Raising a lower bound for paired electrons, a few operators at a time: H₇⁻ on a cubic lattice with spacing 1.20 Å

H₇⁻, on the sites (0,0,0), (0,1,0), (1,0,0), (1,1,0), (2,1,0), (3,1,0), (3,1,1) of a cubic lattice with spacing 1.20 Å. We keep all 8 electrons, in 7 delocalized RHF/STO-6G orbitals, named by their main parts. Filled in the mean field: 1 = s(H1) + s(H2) + s(H3) + s(H4) + s(H5) + s(H6) + s(H7), 2 = s(H1) + s(H2) + s(H3) + s(H4) − s(H6) − s(H7), 3 = s(H1) − s(H4) − s(H5) + s(H7), 4 = s(H2) − s(H3). Empty: 5 = s(H1) − s(H3) − s(H4) + s(H6) − s(H7), 6 = s(H1) − s(H3) − s(H4) + s(H5) − s(H6) + s(H7), 7 = s(H1) − s(H2) − s(H3) + s(H4) − s(H5).

We keep only the states in which every orbital is empty or holds a pair (seniority zero), so that each orbital is a pseudospin. Let b_p remove the pair from orbital p, and n_p = b_p†b_p. Operators on different orbitals commute, b_p b_p = 0 and b_p b_p† = 1 − n_p. Then H = Σ ε_p n_p + Σ_(p<q) [V_pq n_p n_q + K_pq (b_p†b_q + b_q†b_p)], where ε is the energy of a pair, V the repulsion of two pairs and K the exchange integral. It is defined by these rounded values, in millihartree, and any others are zero.
ε1 = −4462, ε2 = −4272, ε3 = −3903, ε4 = −3669, ε5 = −3203, ε6 = −3264, ε7 = −2975
V12 = 1073, V13 = 1259, V14 = 1088, V15 = 1324, V16 = 1359, V17 = 1281, V23 = 1164, V24 = 1242, V25 = 1197, V26 = 1258, V27 = 1322, V34 = 1203, V35 = 1173, V36 = 1311, V37 = 1351, V45 = 958, V46 = 1250, V47 = 1542, V56 = 1151, V57 = 1048, V67 = 1288
K12 = 132, K13 = 92, K14 = 42, K15 = 78, K16 = 62, K17 = 41, K23 = 87, K24 = 81, K25 = 84, K26 = 60, K27 = 47, K34 = 30, K35 = 86, K36 = 102, K37 = 68, K45 = 29, K46 = 51, K47 = 118, K56 = 103, K57 = 51, K67 = 96

E₀ is the lowest energy of this H for 4 pairs. Leaving out states can only raise the energy, so a lower bound for this H is not one for the whole active space. ⟨H⟩ is linear in the moments, the expectation values of normal-ordered products. As H is real, we can take the state to be real, so that a product and its adjoint have the same moment. Minimizing ⟨H⟩ over all values of the moments that meet a chosen set of necessary conditions is a semidefinite program, and gives a lower bound (the moment or sum-of-squares hierarchy, or bootstrap).

The conditions that we impose are:
- Products of occupations have the moments of some probability distribution over determinants with 4 pairs. Any other moment has the box bounds ±0.5.
- The square O†O has ⟨O†O⟩ ≥ 0 for every real combination O of the operators in a chosen basis, so that their moment matrix ⟨A†B⟩ is positive semidefinite. The basis can hold products of b, b† and n on up to two orbitals. The matrix has a block for each change in the number of pairs: b (with nb), b† (with nb†), b†b (with 1, n and nn), bb and b†b†. A moment enters the program when it first appears in H or in a condition, so a larger basis can bring new unknowns. So we test a candidate on the known part of its matrix, leaving out the operators whose products with it are new moments.

This H is small enough to diagonalize, so we do that first. To make a trial state, we take the main kets of the exact lowest state, and optimize and round their amplitudes. This trial state, which we don't normalize, gives an upper bound. Its kets list the orbitals that hold a pair.
ψ = 500|1 2 3 4⟩ − 57|1 2 4 5⟩ − 49|1 2 3 7⟩ − 45|1 2 4 6⟩ − 30|1 3 4 5⟩ − 24|2 3 4 5⟩ − 21|1 2 3 6⟩ − 17|1 2 4 7⟩ − 13|1 3 4 6⟩ − 13|2 3 4 6⟩ − 9|1 2 3 5⟩ − 7|1 3 4 7⟩ − 6|2 3 4 7⟩ + 6|1 2 5 7⟩ + 6|1 2 6 7⟩ + 5|1 4 5 6⟩ + 5|2 4 5 6⟩ + 4|1 2 5 6⟩ + 3|1 3 5 7⟩ + 3|2 3 5 7⟩ + 2|1 4 5 7⟩ + 2|1 3 6 7⟩ + 2|2 3 6 7⟩
Its energy is U ≈ −9325.553, and its correlation energy, counted from its first ket, is 49. The orbitals hold 1.99, 1.99, 1.96, 1.98, 0.04, 0.02 and 0.02 electrons. By the gap we mean U minus the lower bound, and by a gain or loss a rise or fall of the lower bound. We also use E₀ to judge our progress and decide when to stop.

We start with these operators in the basis:
Block b†: b1†, b2†, b3†, b4†, b5†, b6†, b7†
The bound is then −9540.4.

At each step we look for single operators or small groups that would rule out the current minimizer, and shortlist them, mainly by cheap estimates that use ψ. We try each candidate by solving again, and keep the one that raises the bound most per operator. Those that we show or work through are picked afterwards: the winner, and a sample that favours large gains and violations. Choices are made before rounding, and ties or very near ties are broken arbitrarily. Gains, losses and computed bounds follow from the rounded gaps, so a very small gain or loss shows as zero. Moments, matrix entries, weights and other diagnostics are each rounded from unrounded values, so they can disagree in the last digits, or show as zero when small. Numbers are computed in floating point unless they are called proved. Proved bounds are rounded outwards, and the windows between them come from the printed numbers, as do percentages. By the minimizer we mean the optimal moments, taken near their analytic centre if they aren't unique.

The dual solution is a certificate: it writes ⟨H⟩ as the bound plus nonnegative terms, such as weighted squares. A term's slack is its value in ψ, so the slacks add up to the gap and show where the bound, or ψ, falls short. In a tight certificate, an operator's square can therefore have a large weight only if the operator nearly annihilates ψ. A certificate's split into squares isn't unique, so squares that we quote in different places can come from different splits.

Step 1. The gap is 214.8. We try 19 candidates, and show 10.
Terms with most slack, taking at most one from each block: the square of b7† + b6† + 0.97 b5† + 0.75 b3† + … with weight 48 has 112; 95(0.5 + ⟨b5†b6⟩) has 49.
(a) The minimizer has ⟨b5†b6⟩ = −0.5 (0.01 in ψ; coefficient 206 in ⟨H⟩, counting every term with this moment), ⟨b6†b7⟩ = −0.5 (0.01 in ψ; coefficient 192 in ⟨H⟩), ⟨b5†b7⟩ = −0.49 (0.01 in ψ; coefficient 102 in ⟨H⟩), ⟨n5⟩ = 0.02, ⟨n6⟩ = 0 and ⟨n7⟩ = 0. For O = b5 + b6 + b7,
⟨O†O⟩ = ⟨n5⟩ + ⟨n6⟩ + ⟨n7⟩ + 2⟨b5†b6⟩ + 2⟨b5†b7⟩ + 2⟨b6†b7⟩ = 0.02 + 0.00 + 0.00 − 1.00 − 0.98 − 1.00 = −2.96, against 0.10 in ψ.
Adding b5, b6 and b7 would constrain ⟨b5†b6⟩ and ⟨b6†b7⟩, whose box-bound terms have slack 49 + 41 = 90. They gain 185.6.
(b) The minimizer has ⟨n6n7⟩ = 0. For O = n7b6† + 0.4 b7†,
⟨O†O⟩ = [⟨n7⟩ − ⟨n6n7⟩] + 0.16[1 − ⟨n7⟩] + 0.8⟨b6†b7⟩ = 0.00 + 0.16 − 0.40 = −0.24, against 0.18 in ψ.
Adding n7b6† would bring in 5 new moments, and constrain ⟨b6†b7⟩, whose box-bound term has slack 41. It gains 61.7.
Gains from other candidates: n5 and b5†b6 → 79.3; n6 and b6†b7 → 73.6; b5 and b6 → 79.1; n5b6† → 43.3; n6b5† → 58.2; n5b7† → 19.7; n6b7† → 52.5; n6b7† and n7b6† → 73.6.
We keep b5, b6 and b7. The new certificate has b5 in the square of b6 + 0.41 b7 + 0.39 b5, with weight 207, and its cross terms with b5 supply 161 of the coefficient 206 of ⟨b5†b6⟩ in ⟨H⟩.

If a square averages to −v at the minimizer, forcing it up to zero should raise the bound by about kv²/2, where k is its stiffness. A new operator often gains more than that, since it allows other squares too. One extra solve gives the stiffness of every square: 1/k = gᵀ(∇²Φ)⁻¹g, where g is the gradient of that average with respect to the independent moments, and Φ = −μ Σ log det is the interior-point solver's barrier, summed over the blocks and scalar inequalities, at the central path's point with μ = gap/200. These estimates can be a poor guide, so we leave them out at steps where box bounds account for much of the gap, and out of a step's table, or its set of worked examples, if that has an estimate far above the gap.

Step 2. The gap is 29.24. We try 22 candidates, and show 9.
Slack in each block or other part of the certificate, leaving out any that rounds to zero: determinants 4.0, b 10.9, b† 14.3.
Terms with most slack: the square of b3† + 0.83 b4† + 0.44 b1† + 0.42 b2† + … with weight 348 has 13; the square of b7 + 0.79 b6 + 0.31 b5 with weight 225 has 10.
(a) The minimizer has ⟨b1†b2⟩ = 0.0044 (0.0037 in ψ; coefficient 264 in ⟨H⟩), ⟨n1⟩ = 0.9958 and ⟨n1n2⟩ = 0.9953. For O = n1b2† − 0.7 b1†,
⟨O†O⟩ = [⟨n1⟩ − ⟨n1n2⟩] + 0.49[1 − ⟨n1⟩] − 1.4⟨b1†b2⟩ = 0.0005 + 0.0021 − 0.0062 = −0.0036, against 0.00079 in ψ.
Adding n1b2† would bring in 5 new moments, and give the enlarged matrix the lowest eigenvalue −0.0031, whose eigenvector's square has stiffness 180000, which suggests a gain of 0.86. It gains 0.09.
(b) The minimizer has ⟨b4†b7⟩ = −0.18 (−0.10 in ψ; coefficient 236 in ⟨H⟩), ⟨n7⟩ = 0 (0.011 in ψ) and ⟨n4n7⟩ = 0. For O = b4†b7 + 0.2,
⟨O†O⟩ = [⟨n7⟩ − ⟨n4n7⟩] + 0.04 + 0.4⟨b4†b7⟩ = 0.000 + 0.040 − 0.072 = −0.032, against 0.011 in ψ.
Adding the constant and b4†b7 would give eigenvalue −0.032 and stiffness 10000, so we expect 5.1. They gain 7.66.
(c) The minimizer has ⟨b5†b6⟩ = −0.035 (0.01 in ψ; coefficient 206 in ⟨H⟩), ⟨b3†b6⟩ = −0.17 (−0.09 in ψ; coefficient 204 in ⟨H⟩), ⟨n3⟩ = 0.94, ⟨n5⟩ = 0.09, ⟨n6⟩ = 0.013 and ⟨b3†b5⟩ = −0.12. For O = b6 + 0.5 b5 + 0.2 b3,
⟨O†O⟩ = ⟨n6⟩ + 0.25⟨n5⟩ + 0.04⟨n3⟩ + ⟨b5†b6⟩ + 0.4⟨b3†b6⟩ + 0.2⟨b3†b5⟩ = 0.013 + 0.023 + 0.038 − 0.035 − 0.068 − 0.024 = −0.053, against 0.011 in ψ.
Adding b3 would give eigenvalue −0.052 and stiffness 5800, so we expect 7.8. It gains 11.08.
Gains from other candidates: the constant and b3†b6 → 2.11; b6†b3, n6 and n3n6 → 2.22; b1 → 0.67; b2 → 0.66; b4 → 10.04; n7b4† → 7.72.
We keep b3. To see why b6 and b3 go together, note that b6|1 2 4 6⟩ = b3|1 2 3 4⟩. These kets have amplitudes −45 and 500 in ψ, so they cancel in b6 + 0.09 b3. Its square averages to 0.0031 in ψ, against 0.011 for b6 alone. The new certificate has b3 in the square of b6 + 0.91 b7 + 0.43 b5 + 0.2 b3, with weight 179, and its cross terms with b3 supply 70 of the coefficient 204 of ⟨b3†b6⟩ in ⟨H⟩.

Step 3. The gap is 18.16. We try 20 candidates, and show 8.
Terms with most slack: the square of b4† + 0.48 b1† + 0.46 b2† + 0.3 b3† + … with weight 512 has 7.0; the square of b7 + 0.52 b6 + 0.23 b5 + 0.13 b3 with weight 323 has 6.0.
(a) The minimizer has ⟨b4†b7⟩ = −0.19 (−0.10 in ψ; coefficient 236 in ⟨H⟩), ⟨n7⟩ = 0.002 and ⟨n4n7⟩ = 0. For O = n7b4† + 0.2 b7†,
⟨O†O⟩ = [⟨n7⟩ − ⟨n4n7⟩] + 0.04[1 − ⟨n7⟩] + 0.4⟨b4†b7⟩ = 0.002 + 0.040 − 0.076 = −0.034, against 0.010 in ψ.
Adding n7b4† would bring in 5 new moments, and give eigenvalue −0.048 and stiffness 3900, so we expect 4.5. It gains 6.72.
(b) The minimizer has ⟨n4⟩ = 0.96. For O = b7 + 0.2 b4,
⟨O†O⟩ = ⟨n7⟩ + 0.04⟨n4⟩ + 0.4⟨b4†b7⟩ = 0.002 + 0.038 − 0.076 = −0.036, against 0.012 in ψ.
Adding b4 would give eigenvalue −0.040 and stiffness 7900, so we expect 6.3. It gains 11.13.
Gains from other candidates: the constant and b4†b7 → 6.66; b7†b3, n7 and n3n7 → 0.15; b2 → 0.94; n1b2† → 0.21; n6b3† → 0.55; n7b3† → 0.15.
We keep b4. Note that b7|1 2 3 7⟩ = b4|1 2 3 4⟩. These kets have amplitudes −49 and 500 in ψ, so they cancel in b7 + 0.098 b4. Its square averages to 0.0015 in ψ, against 0.011 for b7 alone. The new certificate has b4 in the square of b7 + 0.37 b6 + 0.14 b5 + 0.12 b4 + …, with weight 478, and its cross terms with b4 supply 115 of the coefficient 236 of ⟨b4†b7⟩ in ⟨H⟩.

Step 4. The gap is 7.03. We try 26 candidates, and show 11.
Terms with most slack: the square of b1† + 0.91 b2† + 0.38 b3† + 0.17 b5† + … with weight 566 has 2.1; the square of b6 + 0.92 b7 + 0.34 b5 + 0.18 b3 + … with weight 225 has 1.5; 82⟨n1n2n4n6⟩ has 0.6.
(a) The minimizer has ⟨b2†b4⟩ = 0.0063 (0.0035 in ψ; coefficient 162 in ⟨H⟩), ⟨n2⟩ = 0.993, ⟨n4⟩ = 0.9876 and ⟨n2n4⟩ = 0.9876. For O = n4b2† − 0.7 n2b4†,
⟨O†O⟩ = [⟨n4⟩ − ⟨n2n4⟩] + 0.49[⟨n2⟩ − ⟨n2n4⟩] − 1.4⟨b2†b4⟩ = 0.0000 + 0.0026 − 0.0088 = −0.0062, against 0.0052 in ψ.
Adding n2b4† and n4b2† would bring in 10 new moments, and give eigenvalue −0.0062 and stiffness 9800, so we expect 0.19. They gain 0.16, and separately they gain 0.00 and 0.12.
(b) The minimizer has ⟨b2†b3⟩ = 0.0129 (0.009 in ψ; coefficient 174 in ⟨H⟩), ⟨n3⟩ = 0.9768 and ⟨n2n3⟩ = 0.9752. For O = n3b2† − 0.5 b3†,
⟨O†O⟩ = [⟨n3⟩ − ⟨n2n3⟩] + 0.25[1 − ⟨n3⟩] − ⟨b2†b3⟩ = 0.0016 + 0.0058 − 0.0129 = −0.0055, against 0.00043 in ψ.
Adding n3b2† would bring in 5 new moments, and give eigenvalue −0.0062 and stiffness 20000, so we expect 0.38. It gains 0.20.
(c) The minimizer has ⟨b5†b6⟩ = 0.0075 (0.013 in ψ; coefficient 206 in ⟨H⟩), ⟨b2†b6⟩ = −0.044 (−0.026 in ψ; coefficient 120 in ⟨H⟩), ⟨b3†b6⟩ = −0.0965 (−0.089 in ψ; coefficient 204 in ⟨H⟩), ⟨n5⟩ = 0.0248, ⟨n6⟩ = 0.0124, ⟨b2†b5⟩ = −0.066 and ⟨b3†b5⟩ = −0.108. For O = b6 + 0.6 b5 + 0.16 b3 + 0.1 b2,
⟨O†O⟩ = ⟨n6⟩ + 0.36⟨n5⟩ + 0.0256⟨n3⟩ + 0.01⟨n2⟩ + 1.2⟨b5†b6⟩ + 0.32⟨b3†b6⟩ + 0.2⟨b2†b6⟩ + 0.192⟨b3†b5⟩ + 0.12⟨b2†b5⟩ + 0.032⟨b2†b3⟩ = 0.0563 (diagonal) − 0.0589 (cross terms) = −0.0026, against 0.0073 in ψ.
Adding b2 would give eigenvalue −0.0051 and stiffness 82000, so we expect 1.1. It gains 1.38.
Gains from other candidates: n6, b6†b7 and n6n7 → 0.43; b7†b6, n7 and n6n7 → 0.43; b1 → 1.34; n2b1† → 0.03; n3b1† → 0.17; n2b3† → 0.18; n4b2† → 0.12; n6b7† and n7b6† → 0.43.
We keep b2. The new certificate has b2 in the square of b6 + 0.98 b7 + 0.33 b5 + 0.07 b2 + …, with weight 230, and its cross terms with b2 supply 30 of the coefficient 120 of ⟨b2†b6⟩ in ⟨H⟩.

Step 5. The gap is 5.65. We try 26 candidates, and show 10.
Slack by part: determinants 3.0, b 0.8, b† 1.9.
(a) The minimizer has ⟨n6n7⟩ = 0.0126 (0.000 in ψ), ⟨n6⟩ = 0.013, ⟨n7⟩ = 0.013 and ⟨b6†b7⟩ = 0.009. For O = b7†b6 − 0.8 n7 + 0.5 n6n7,
⟨O†O⟩ = [⟨n6⟩ − ⟨n6n7⟩] + 0.64⟨n7⟩ + 0.25⟨n6n7⟩ − 1.6⟨b6†b7⟩ − 0.8⟨n6n7⟩ = 0.0004 + 0.0083 + 0.0032 − 0.0144 − 0.0101 = −0.0126, against 0.0057 in ψ.
Adding b7†b6, n7 and n6n7 would give eigenvalue −0.0071 and stiffness 41000, so we expect 1.0. They gain 0.62.
(b) The minimizer has ⟨b1†b6⟩ = −0.0509 (−0.026 in ψ; coefficient 124 in ⟨H⟩), ⟨b3†b6⟩ = −0.0959 (−0.089 in ψ; coefficient 204 in ⟨H⟩), ⟨n1⟩ = 0.99, ⟨n3⟩ = 0.977, ⟨n4⟩ = 0.99, ⟨n6⟩ = 0.01258, ⟨b1†b3⟩ = 0.013, ⟨b1†b4⟩ = 0.01, ⟨b3†b4⟩ = 0.011 and ⟨b4†b6⟩ = −0.0429. For O = b6 + 0.1 b3 + 0.05 b1 + 0.04 b4,
⟨O†O⟩ = ⟨n6⟩ + 0.01⟨n3⟩ + 0.0025⟨n1⟩ + 0.0016⟨n4⟩ + 0.2⟨b3†b6⟩ + 0.1⟨b1†b6⟩ + 0.08⟨b4†b6⟩ + 0.01⟨b1†b3⟩ + 0.008⟨b3†b4⟩ + 0.004⟨b1†b4⟩ = 0.02641 (diagonal) − 0.02744 (cross terms) = −0.00103, against 0.0015 in ψ.
Adding b1 would give eigenvalue −0.0058 and stiffness 85000, so we expect 1.4. It gains 1.61.
Gains from other candidates: b7†b6, n7 and n5n6 → 0.45; n7b6 → 0.27; n3b1† → 0.34; n4b1† → 0.39; n4b2† → 0.06; n3b4† → 0.18; n5b6† and n6b5† → 0.38; n6b7† and n7b6† → 0.62.
We keep b1. The new certificate has b1 in the square of b6 + 0.86 b5 + 0.75 b7 + 0.09 b1 + …, with weight 298, and its cross terms with b1 supply 56 of the coefficient 124 of ⟨b1†b6⟩ in ⟨H⟩.

Step 6. The gap is 4.04. We try 24 candidates, and show 8.
The off-diagonal moments that lower the minimizer's energy most, relative to ψ, are ⟨b1†b5⟩ = −0.058 (−0.047 in ψ; coefficient 156 in ⟨H⟩), ⟨b3†b7⟩ = −0.043 (−0.034 in ψ; coefficient 136 in ⟨H⟩), ⟨b4†b7⟩ = −0.103 (−0.097 in ψ; coefficient 236 in ⟨H⟩) and ⟨b3†b6⟩ = −0.094 (−0.089 in ψ; coefficient 204 in ⟨H⟩).
add | lowest eigenvector of the enlarged matrix | eigenvalue −v | eigenvector's square in ψ | k | kv²/2 | gain
n5, b5†b6 | 0.9 b5†b6 − 0.5 n5 | −0.0063 | 0.0013 | 50000 | 1.0 | 0.71
n5b6 | 0.7 b6 − 0.5 n5b6 − 0.5 b5 | −0.0041 | 0.00079 | 120000 | 1.0 | 0.71
n5b7 | 0.7 b7 − 0.7 n5b7 − 0.3 b5 | −0.00074 | 0.0041 | 71000 | 0.02 | 0.04
n1b3† | 0.9 b1† − 0.4 n1b3† − 0.07 b3† | −0.00089 | 0.00079 | 420000 | 0.17 | 0.16
n3b1† | 0.8 n3b1† − 0.4 b3† + 0.4 b1† | −0.0058 | 0.00020 | 35000 | 0.59 | 0.19
n3b2† | 0.8 n3b2† − 0.5 b3† + 0.4 b2† | −0.0063 | 0.00058 | 33000 | 0.65 | 0.21
n4b2† | 0.9 n4b2† − 0.4 b4† + 0.2 b2† | −0.0019 | 0.0043 | 28000 | 0.05 | 0.07
n5b6†, n6b5† | 0.8 n6b5† − 0.6 n5b6† + … | −0.010 | 0.0009 | 31000 | 1.6 | 1.10
We keep n5b6. The new certificate has n5b6 in the square of b6 − n5b6 − 0.74 b5, with weight 193.

Step 7. The gap is 3.33. We try 28 candidates, and show 8.
Slack by part: determinants 2.08, b 1.05, b† 0.20.
Terms with most slack: 83⟨n1n2n3n7⟩ has 0.8; the square of b7 + 0.32 b6 + 0.3 n5b6 + 0.18 b5 + … with weight 464 has 0.5.
add | eigenvector | −v | in ψ | k | kv²/2 | gain
n6, b6†b7, n6n7 | 0.7 b6†b7 − 0.6 n6 + 0.3 n6n7 | −0.0086 | 0.0031 | 46000 | 1.7 | 0.58
n5b2 | 0.7 n5b2 − 0.6 n5b6 − 0.4 b6 + 0.2 b5 + … | −0.022 | 0.010 | 210 | 0.05 | 0.05
n5b4 | 0.7 n5b4 + 0.5 n5b6 + 0.5 b6 − 0.08 b5 + … | −0.067 | 0.011 | 270 | 0.61 | 0.43
n6b7 | 0.7 b7 − 0.5 n6b7 − 0.4 b6 − 0.3 n5b6 | −0.0047 | 0.0031 | 100000 | 1.1 | 0.53
n7b6 | 0.6 b6 − 0.5 n7b6 − 0.5 b7 + 0.3 n5b6 | −0.0044 | 0.0023 | 110000 | 1.1 | 0.56
n2b1† | 0.7 n2b1† − 0.6 b2† + 0.3 b1† | −0.0035 | 0.00055 | 81000 | 0.50 | 0.25
n5b6† | 0.7 n5b6† + 0.6 b4† − 0.3 b2† + 0.2 b3† + … | −0.056 | 0.0090 | 1000 | 1.6 | 0.71
b4b5, b5b6 | 0.7 b5b6 + 0.7 b4b5 | −0.046 | 0.0076 | 570 | 0.60 | 0.43
We keep n5b6†.

Step 8. The gap is 2.622. We try 21 candidates, and show 10.
(a) The minimizer has ⟨n6n7⟩ = 0.0118 (0.000 in ψ), ⟨n6⟩ = 0.0121, ⟨n7⟩ = 0.014 and ⟨b6†b7⟩ = 0.0097. For O = b6 − 0.8 n7b6 − 0.6 b7,
⟨O†O⟩ = ⟨n6⟩ + 0.64⟨n6n7⟩ + 0.36⟨n7⟩ − 1.6⟨n6n7⟩ − 1.2⟨b6†b7⟩ = 0.0121 + 0.0076 + 0.0050 − 0.0189 − 0.0116 = −0.0058, against 0.0058 in ψ.
Adding n7b6 would bring in 5 new moments, and give eigenvalue −0.0029 and stiffness 120000, so we expect 0.50. It gains 0.279.
(b) For O = n6b7† − 0.9 n7b6†,
⟨O†O⟩ = [⟨n6⟩ − ⟨n6n7⟩] + 0.81[⟨n7⟩ − ⟨n6n7⟩] − 1.8⟨b6†b7⟩ = 0.0003 + 0.0018 − 0.0175 = −0.0154, against 0.0060 in ψ.
Adding n6b7† and n7b6† would bring in 10 new moments, and give eigenvalue −0.0086 and stiffness 32000, so we expect 1.2. They gain 0.637, though neither helps alone.
(c) The minimizer has ⟨n2n5⟩ = 0.0142 (0.0153 in ψ). For A = b2†, B = n5b2† and C = b6†,
⟨A†A⟩ = 1 − ⟨n2⟩ = 0.00483
⟨A†B⟩ = ⟨n5⟩ − ⟨n2n5⟩ = 0.00483, ⟨B†B⟩ = ⟨n5⟩ − ⟨n2n5⟩ = 0.0048
⟨A†C⟩ = ⟨b2†b6⟩ = −0.029, ⟨B†C⟩ = ⟨n5b2†b6⟩ = −0.001, ⟨C†C⟩ = 1 − ⟨n6⟩ = 0.99
So O = A − 0.9B + 0.03C has ⟨O†O⟩ = −0.00077, against 0.00025 in ψ.
Adding n5b2† would bring in 4 new moments, and give eigenvalue −0.00048 and stiffness 810000, so we expect 0.093. It gains 0.066.
Gains from other candidates: n6, b6†b7 and n6n7 → 0.395; b7†b6 and n7 → 0.270; b7†b6, n7 and n6n7 → 0.395; n1b6 → 0.049; n5b3 → 0.002; n1b2† → 0.046; b2†b5† and b5†b6† → 0.066.
We keep n6b7† and n7b6†.

Step 9. The gap is 1.985. We try 31 candidates, and show 6.
Terms with most slack: the square of n7b6† − 0.81 n6b7† − 0.44 n5b6† − 0.4 b1† + … with weight 63 has 0.6; 252⟨n1n2n4n7⟩ has 0.28; the square of b7 + 0.81 b6 + 0.47 b5 + 0.17 b3 + … with weight 529 has 0.24.
Off the diagonal, the energy is lowered most by ⟨b4†b7⟩ = −0.101 (−0.097 in ψ; coefficient 236 in ⟨H⟩), ⟨b3†b6⟩ = −0.092 (−0.089 in ψ; coefficient 204 in ⟨H⟩) and ⟨b3†b7⟩ = −0.039 (−0.034 in ψ; coefficient 136 in ⟨H⟩).
Gains from some candidates: n1, b1†b4 and n1n4 → 0.051; n1b6 → 0.084; n6b7 → 0.086; n7b6 → 0.083; n4b1† → 0.040; n5b7† and n7b5† → 0.029.
A larger group can help where its members can't. So when progress is slow, we may also add many of a block's operators at once, and repeatedly drop those that the certificate needs least. Of the groups along the way that are small enough for one step (never over 14) and keep over 15% of the gain that the pruning starts with, we take the one that gains most per operator. Blocks that lack fewer than four operators are left out. A dash means that the operators added gain too little to be worth pruning, or that pruning left no such group. In blocks b†b and b the pruning starts from only 40 of the missing operators.
block | missing operators | gain from all | group left by pruning | its gain | per operator
b†b | 71 | 1.813 | b4†b5, b4†b6, b5†b6, b5†b7, n6, b6†b7, b7†b5, b7†b6, n4n5, n4n6, n4n7, n5n7, n6n7 | 0.448 | 0.034
b | 41 | 1.795 | n1b2, n2b1, n3b5, n4b5, n4b7, n5b7, n7b5, n7b6 | 1.328 | 0.166
b† | 39 | 1.796 | n1b3†, n1b4†, n2b4†, n3b4†, n3b5†, n5b3†, n6b3†, n7b3†, n5b4†, n6b4†, n4b7†, n7b4†, n6b5†, n5b7† | 1.290 | 0.092
bb | 21 | 0.025 | – | – | –
b†b† | 21 | 0.183 | – | – | –
We keep n1b2, n2b1, n3b5, n4b5, n4b7, n5b7, n7b5 and n7b6.

Step 10. The gap is 0.657. We try 31 candidates, and show 10.
Slack by part: determinants 0.13, b 0.30, b† 0.23.
(a) The minimizer has ⟨n5b1†b7⟩ = 0.022 (0.000 in ψ; coefficient 0 in ⟨H⟩), ⟨n1n5⟩ = 0.016 and ⟨n5n7⟩ = 0.002. For O = n5b7 − 0.7 n5b1,
⟨O†O⟩ = ⟨n5n7⟩ + 0.49⟨n1n5⟩ − 1.4⟨n5b1†b7⟩ = 0.002 + 0.008 − 0.031 = −0.021, against 0.0085 in ψ.
Adding n5b1 would bring in 5 new moments, and give eigenvalue −0.022 and stiffness 39, so we expect 0.009. It gains 0.008. The new minimizer satisfies this square mainly by moving ⟨n5b1†b7⟩ from 0.022 to 0.003.
(b) The minimizer has ⟨n1n5⟩ = 0.0158 (0.0166 in ψ). For A = b1†b5† and B = b5†b6†,
⟨A†A⟩ = 1 − ⟨n1⟩ − ⟨n5⟩ + ⟨n1n5⟩ = 0
⟨A†B⟩ = ⟨b1†b6⟩ − ⟨n5b1†b6⟩ = −0.029, ⟨B†B⟩ = 1 − ⟨n5⟩ − ⟨n6⟩ + ⟨n5n6⟩ = 0.97
So O = A + 0.03B has ⟨O†O⟩ = −0.00087, against 0.00016 in ψ.
Adding b1†b5† and b5†b6† would give eigenvalue −0.00086 and stiffness 250000, so we expect 0.092. They gain 0.032.
(c) The minimizer has ⟨n3b1†b5⟩ = −0.054 (−0.047 in ψ; coefficient 0 in ⟨H⟩) and ⟨n3b2†b5⟩ = −0.053 (−0.058 in ψ; coefficient 0 in ⟨H⟩). For A = b1†, B = b2†, C = b5† and D = n3b5†,
⟨A†A⟩ = 1 − ⟨n1⟩ = 0.003
⟨A†B⟩ = ⟨b1†b2⟩ = 0.0039, ⟨B†B⟩ = 1 − ⟨n2⟩ = 0.005
⟨A†C⟩ = ⟨b1†b5⟩ = −0.0465, ⟨B†C⟩ = ⟨b2†b5⟩ = −0.0623, ⟨C†C⟩ = 1 − ⟨n5⟩ = 0.981
⟨A†D⟩ = ⟨n3b1†b5⟩ = −0.0543, ⟨B†D⟩ = ⟨n3b2†b5⟩ = −0.0533, ⟨C†D⟩ = ⟨n3⟩ − ⟨n3n5⟩ = 0.972, ⟨D†D⟩ = ⟨n3⟩ − ⟨n3n5⟩ = 0.972
So O = A − B − 0.8C + 0.8D has ⟨O†O⟩ = −0.021, against 0.0057 in ψ.
Adding n3b5† would bring in the new moment ⟨n3n6b5†b7⟩, and give eigenvalue −0.0075 and stiffness 280, so we expect 0.008. It gains 0.118.
Gains from other candidates: n3 and b3†b7 → 0.021; n1b5 → 0.015; n1b7 → 0.012; n5b4 → 0.060; n5b1† → 0.045; n5b7† → 0.050; n7b5† → 0.065.
We keep n3b5†.

Step 11. The gap is 0.539. We try 30 candidates, and show 10.
add | eigenvector | −v | in ψ | k | kv²/2 | gain
n3, b3†b7 | b3†b7 + 0.04 n3 | −0.00087 | 0.00025 | 100000 | 0.038 | 0.020
n3b7 | 0.6 b7 − 0.6 n3b7 + 0.5 n4b7 − 0.1 n5b7 + … | −0.00084 | 0.000077 | 120000 | 0.042 | 0.027
n4b1 | 0.6 b5 − 0.5 n4b1 − 0.4 n4b5 + 0.3 b1 + … | −0.0060 | 0.0034 | 25 | <0.001 | 0.000
n5b4 | 0.6 n5b4 + 0.6 n5b7 + 0.6 b7 − 0.06 b5 + … | −0.016 | 0.0050 | 230 | 0.029 | 0.067
n7b2 | 0.7 n7b2 + 0.6 n7b5 + 0.4 b5 − 0.1 b6 + … | −0.019 | 0.0056 | 19 | 0.003 | 0.006
n5b2† | 0.8 n5b2† + 0.5 b2† + 0.09 b5† + 0.03 n5b6† + … | −0.0014 | 0.00012 | 34000 | 0.033 | 0.029
n7b3† | 0.9 n7b3† + 0.5 b3† + 0.1 n7b6† + 0.1 n3b5† + … | −0.0015 | 0.00028 | 24000 | 0.027 | 0.025
n4b7† | 0.5 b1† + 0.5 b7† − 0.5 n4b7† + 0.4 b2† + … | −0.0027 | 0.00013 | 1000 | 0.004 | 0.033
n7b5† | 0.7 b2† + 0.6 n7b5† + 0.3 b1† − 0.1 b3† + … | −0.016 | 0.0042 | 130 | 0.017 | 0.047
b1†b5†, b5†b6† | b1†b5† + 0.03 b5†b6† | −0.00078 | 0.00015 | 270000 | 0.082 | 0.029
We keep n5b4.

In tables, O combines the new operators, and perhaps some already in the basis, so that its square has a negative average at the minimizer.

Steps 12 to 17, showing only what we keep:
step | gap | add | O | ⟨O†O⟩ | in ψ | gain
12 | 0.472 | n6b7 | n4b7 − 0.9 n6b7 − 0.7 b6 + 0.3 b7 − 0.02 b3 | −0.00024 | 0.00016 | 0.061
13 | 0.411 | n5b1† | n5b1† + 0.8 b4† | −0.028 | 0.011 | 0.040
14 | 0.371 | n6b5 | b5 − 0.9 n4b5 − 0.7 n6b5 − 0.6 n7b5 − 0.2 b7 | −0.00021 | 0.00015 | 0.032
15 | 0.339 | n6b2† | n6b2† + 0.7 b2† + 0.05 b5† + 0.04 b6† | −0.0023 | 0.00028 | 0.018
16 | 0.321 | n4b5† | b2† + 0.5 b5† − 0.43 n4b5† | −0.0024 | 0.0032 | 0.015
17 | 0.306 | n6b1† | b1† − 0.9 n6b1† + 0.05 b5† + 0.01 b7† | −0.00029 | 0.000046 | 0.018

With 27 operators added, the bound is −9325.841 and the gap is 0.288. We stop here, because little is left to gain in this way.

Gains from completing one block: b†b → 0.116; b → 0.103; b† → 0.114; bb → 0.007; b†b† → 0.060.
Putting every allowed operator into the basis would leave a gap of 0.172.

To see which of the first 16 choices still matter, we take each out of the final basis in turn:
operators | gain when added | loss if removed now
b5, b6, b7 | 185.6 | 74.0
b3 | 11.08 | 14.44
b4 | 11.13 | 14.32
b2 | 1.38 | 1.736
b1 | 1.61 | 1.424
n5b6 | 0.71 | 0.125
n5b6† | 0.71 | 0.047
n6b7†, n7b6† | 0.637 | 0.160
n1b2, n2b1, n3b5, n4b5, n4b7, n5b7, n7b5, n7b6 | 1.328 | 1.420
n3b5† | 0.118 | 0.092
n5b4 | 0.067 | 0.039
n6b7 | 0.061 | 0.065
n5b1† | 0.040 | 0.037
n6b5 | 0.032 | 0.021
n6b2† | 0.018 | 0.018
n4b5† | 0.015 | 0.019

The sum-of-squares certificate for the conditions that we chose, rounded to rational numbers and verified in exact arithmetic, proves E₀ ≥ −9325.841. These are some of its main squares:
weight | operator | slack
1122 | b1† + 0.18 b2† − 0.11 n6b1† − 0.08 n5b1† + … | 0.059
826 | b7 + 0.47 n7b6 − 0.29 n5b7 − 0.17 n6b7 + … | 0.052
502 | b6 + 0.46 n6b7 − 0.44 n7b6 − 0.28 n5b6 + … | 0.036
480 | b5 − 0.54 n4b5 − 0.52 n7b5 + 0.29 n5b7 + … | 0.011
370 | b3† + 0.24 n3b5† − 0.14 b5† + 0.09 b6† + … | 0.015
87 | b2 − n1b2 + 0.83 n2b1 − 0.83 b1 + … | 0.003
Note that b3†|1 2 4 5⟩ = n3b5†|1 2 3 4⟩. These kets have amplitudes −57 and 500 in ψ, so they cancel in b3† + 0.11 n3b5†. Its square averages to 0.0092 in ψ, against 0.022 for b3† alone.
Note that n1b2|1 2 3 4⟩ = b2|1 2 3 4⟩. So this ket of ψ is annihilated by n1b2 − b2. Its square averages to 0.003 in ψ, against 1.0 for n1b2 alone.

With the trial state, we have proved −9325.841 ≤ E₀ ≤ −9325.553, a window of 0.288, or 0.59% of ψ's correlation energy. Our earlier diagonalization gave E₀ ≈ −9325.725, so the lower bound is off by 0.116 and the upper by 0.172.